Two electrons in an oblate quantum dot

Two electrons in a trap with frequencies 1, 1 and 1.8 have the relative Hamiltonian H = p² + ¼[x² + y² + 3.24z²] + λ/r on ℝ³, in oscillator units, with λ = 20. E₁ ≤ E₂ ≤ … are its triplet levels that are even in z, with angular momentum 1 about that axis.

Bounds, including ρ, are rounded outwards (lower ones down, upper ones up). Gaps come from the printed numbers.

At λ = 0, the levels 1.8(i + ½) + (j + 1), with i even and j = 1, 3, …, begin with 2.9 at (0, 1), 4.9 at (0, 3), 6.5 at (2, 1), 6.9 at (0, 5), 8.5 at (2, 3), 8.9 at (0, 7), 10.1 at (4, 1), 10.5 at (2, 5), 10.9 at (0, 9) and 12.1 at (4, 3). The tangent 20/r ≥ 30/3.56 − 10r²/3.56³ takes 0.88656 off each squared trap frequency, leaving modes 1.5341 and 0.3368. So E₁ ≥ 9.867 from 8.4270 + 0.5 × 1.5341 + 2 × 0.3368 and E₂ ≥ 10.541 from 8.4270 + 0.5 × 1.5341 + 4 × 0.3368.

Trial functions are rᵏ Y(l, m = 1) exp(−0.325r²), with θ the angle from the z axis and |l| ≤ k ≤ D. H sends rᵏ to [l(l + 1) − k(k + 1)]rᵏ⁻² + λrᵏ⁻¹ + (1.3k + 1.95)rᵏ + (−0.1725 + 0.56 cos²θ)rᵏ⁺², and between l = 1, 3 and 5, cos²θ has diagonal 1/5, 7/15, 19/39 and couplings √(8/175) and √(40/693).

Levels rise with λ, and if Eₙ₊₁ ≥ ρ, a state with mean η < ρ and variance σ² proves Eₙ ≥ η − σ²/(ρ − η). So start from E₁₀ ≥ 12.1, and raise λ while the Ritz value of E₉ (D = 28) stays under that.
λ | Ritz values just below η | η − σ²/(ρ − η) | from here on
3 | 9.59, 10.07, 11.22, 11.50 | 12.0039 − (6.6×10⁻¹⁰)/(12.1 − 12.0039) | E₉ ≥ 12.003
4 | 8.56, 9.94, 10.45, 11.57 | 11.8253 − (8.7×10⁻¹¹)/(12.003 − 11.8253) | E₈ ≥ 11.825
4.5 | 8.33, 8.76, 10.11, 10.64 | 11.7408 − (1.0×10⁻¹¹)/(11.825 − 11.7408) | E₇ ≥ 11.74
7 | 7.88, 9.26, 9.71, 10.94 | 11.5456 − (7.6×10⁻¹¹)/(11.74 − 11.5456) | E₆ ≥ 11.545
8.5 | 6.72, 8.44, 9.79, 10.25 | 11.4309 − (1.1×10⁻¹²)/(11.545 − 11.4309) | E₅ ≥ 11.43
11.5 | 7.79, 9.50, 10.81 | 11.2812 − (7.5×10⁻¹²)/(11.43 − 11.2812) | E₄ ≥ 11.281
12.5 | 8.13, 9.83 | 11.1320 − (8.4×10⁻¹⁴)/(11.281 − 11.1320) | E₃ ≥ 11.131
16 | 9.26 | 10.9571 − (4.9×10⁻¹³)/(11.131 − 10.9571) | E₂ ≥ 10.957

At λ = 20, take ρ = 10.957. The same inequality, Temple's, now bounds E₁ from the unrounded η and σ². E₁'s gap is relative to its Coulomb shift 7.56.
D | functions | E₁ | σ² for E₁ | gap | time
4 | 6 | [−0.28, 10.80] | 1.8 | 147% | 7 ms
6 | 12 | [9.69, 10.51] | 0.36 | 11% | 8 ms
8 | 20 | [10.366, 10.465] | 0.048 | 1.3% | 10 ms
12 | 42 | [10.45851, 10.45919] | 0.00033 | 0.0090% | 20 ms
16 | 72 | [10.4591580, 10.4591608] | 1.3×10⁻⁶ | 3.7×10⁻⁵% | 30 ms
24 | 156 | [10.459160646, 10.459160647] | 8.0×10⁻¹² | 1.3×10⁻⁸% | 0.11 s
For E₁ alone, ρ = 10.541 would have served too. E₁'s trial state has weights 0.7602, 0.2031, 0.0328, 0.0036, 0.0003 in l = 1, 3, 5, 7, 9, and under 0.0001 in each other l.